The Hartree–Fock weight in SCl⁻, from energy moments

SCl⁻ has a bond of 2.15 Å, with z pointing from S to Cl. Ĥ is the Coulomb Hamiltonian of 10 electrons (24 more are frozen) in 8 orbitals: 9σ² 3π⁴ 4π⁴ of Hartree–Fock (RHF) in aug-cc-pVDZ, and the span of their 3 most occupied MP2 natural virtuals. Its rounded integrals define a finite-basis problem, not the continuum one. Energies are in mEh, with totals counted from E(RHF) = −857.070 Eh. The Fock levels are 9σ −283 (64% on Cl), 3π −275 (88% on Cl), 4π −121 (87% on S), 10σ 382 (69% on S) and 5π 756. Percentages are uncertified weights of orbitals on atoms and, below, of vectors in excitations i → a of the RHF determinant (only the largest are listed).

ψ is the lowest of 326 ¹A₁ states (in C₂v), with energy E₀. Bound w = |⟨Φ|ψ⟩|², for the RHF determinant Φ, from its Lanczos coefficients a_k (diagonal) and b_k, which encode its energy moments, and a sharp floor under the second level. Bounds are rounded outwards. Widths are taken from the printed bounds; other table entries, intermediate steps and diagnostics use unrounded values.

As exceptions, (V/D)², the share of the variance and the share of the slack come from the printed numbers.

The second ¹A₁ level (78% 4π² → 10σ²), rounded down, is β = 367. A verified Cholesky factorization of Ĥ − β plus a rank-one term proves that only ψ lies below it (this step needs the whole matrix, and is not timed below). So w is Φ's whole weight below 367. These are the heaviest excitations in ψ, each with the norm V and mean energy D of its part of ĤΦ, and the first-order weight (V/D)² (all uncertified):
excitation | coupling V | energy D | (V/D)² | weight in ψ
9σ² → 10σ² | 104 | 810 | 0.016 | 0.011
9σ 4π → 10σ 5π | 138 | 1163 | 0.014 | 0.011
3π² → 5π² | 100 | 1610 | 0.0039 | 0.0033
4π² → 5π² | 88 | 1434 | 0.0038 | 0.0028
4π² → 10σ² | 27 | 468 | 0.0033 | 0.0021

Their V² make up 84% of the variance, b₁² = 239.62². With a₁ = 0, Cantelli's inequality gives w ≥ 367²/(367² + 239.62²) ≈ 0.701. Next, a₂ = 1431.95, so the Ritz values are 715.975 ∓ √(715.975² + 239.62²) = −39.03 and 1470.98. As E₀ is below the first, averaging (Ĥ − 1470.98)² in Φ gives w ≤ (239.62² + 1470.98²)/1510.01² ≈ 0.975 (Gauss). For the other side, the pivots of the Lanczos matrix minus β start from d₁ = −367, with d₂ = 1431.95 − 367 + 239.62²/367 = 1221.4. Closing the chain with a* = β + b₂²/d₂ = 367 + 486.21²/1221.4 = 560.5 makes β an eigenvalue, with the levels −52.3, 367 and 1677.8 (Gauss–Radau) and the lowest eigenvector (1, −0.2181, 0.1731). No spectrum with these moments has less weight below β (Chebyshev–Markov–Stieltjes), so w ≥ 1/(1 + 0.2181² + 0.1731²) ≈ 0.928.

Repeating this for 9 steps (0.4 ms to find a_k and b_k), the lowest levels also enclose E₀ (Lehmann, Ritz). The last column uses the uncertified w = 0.96508:
k | a_k | b_k | d_k | a* | E₀ ≥ | E₀ ≤ | w ≥ | w ≤ | width/(1 − w)
1 | 0 | 240 | −367 | 211 | −156.5 | 0 | 0.701 | 1 | 8.6
2 | 1432 | 486 | 1221 | 561 | −52.3 | −39.0 | 0.928 | 0.975 | 1.3
3 | 2279 | 1044 | 1719 | 1001 | −44.5 | −41.8 | 0.957 | 0.970 | 0.37
4 | 2344 | 1236 | 1343 | 1504 | −43.43 | −42.59 | 0.9624 | 0.9670 | 0.13
5 | 3077 | 1184 | 1573 | 1258 | −43.10 | −42.86 | 0.9643 | 0.9659 | 0.046
6 | 2704 | 1321 | 1446 | 1575 | −43.012 | −42.936 | 0.96486 | 0.96547 | 0.017
7 | 2502 | 1036 | 928 | 1524 | −42.995 | −42.971 | 0.96500 | 0.96522 | 0.0063
8 | 2671 | 1162 | 1147 | 1543 | −42.9888 | −42.9816 | 0.965053 | 0.965130 | 0.0022
9 | 2562 | 1156 | 1018 | 1681 | −42.9873 | −42.9850 | 0.965068 | 0.965096 | 0.00080

At k = 3, 62% of the slack is in the lower bound, whose spectrum puts 0.017 at 367. The true second level has no weight, and the heaviest excited levels have 0.0064 at 1099 (52% 9σ 4π → 10σ 5π), 0.0047 at 1363 (27% 4π² → 5π²) and 0.0071 at 1562 (58% 3π² → 5π²), uncertified. Lowering β to 162 or 39 would leave w ≥ 0.933 or 0.802. Knowing E₀ = −42.99 would give Eckart's w ≥ 367/409.99 ≈ 0.895, and Gordon's w ≤ 1/(1 + (42.99/239.62)²) ≈ 0.969, and then [0.9598, 0.9664] at k = 2, [0.9639, 0.9655] at k = 3 and [0.96474, 0.96523] at k = 4.

Varying S–Cl, with new orbitals each time:
S–Cl | b₁ | a₂ | b₂ | β | w ≥ (Cantelli) | w at k = 2 | w later | heaviest excitation
1.90 Å | 246 | 1521 | 448 | 477 | 0.789 | [0.950, 0.976] | [0.9678, 0.9725] at k = 3 | 1.1% 9σ 4π → 10σ 5π
2.15 Å | 240 | 1432 | 486 | 367 | 0.701 | [0.928, 0.975] | [0.9624, 0.9670] at k = 4 | 1.1% 9σ² → 10σ²
2.50 Å | 226 | 1363 | 517 | 261 | 0.570 | [0.890, 0.975] | [0.9565, 0.9590] at k = 6 | 1.9% 9σ² → 10σ²
2.90 Å | 218 | 1402 | 483 | 237 | 0.541 | [0.898, 0.978] | [0.9579, 0.9616] at k = 6 | 1.9% 9σ² → 10σ²

So w falls at each step up to 2.50 Å.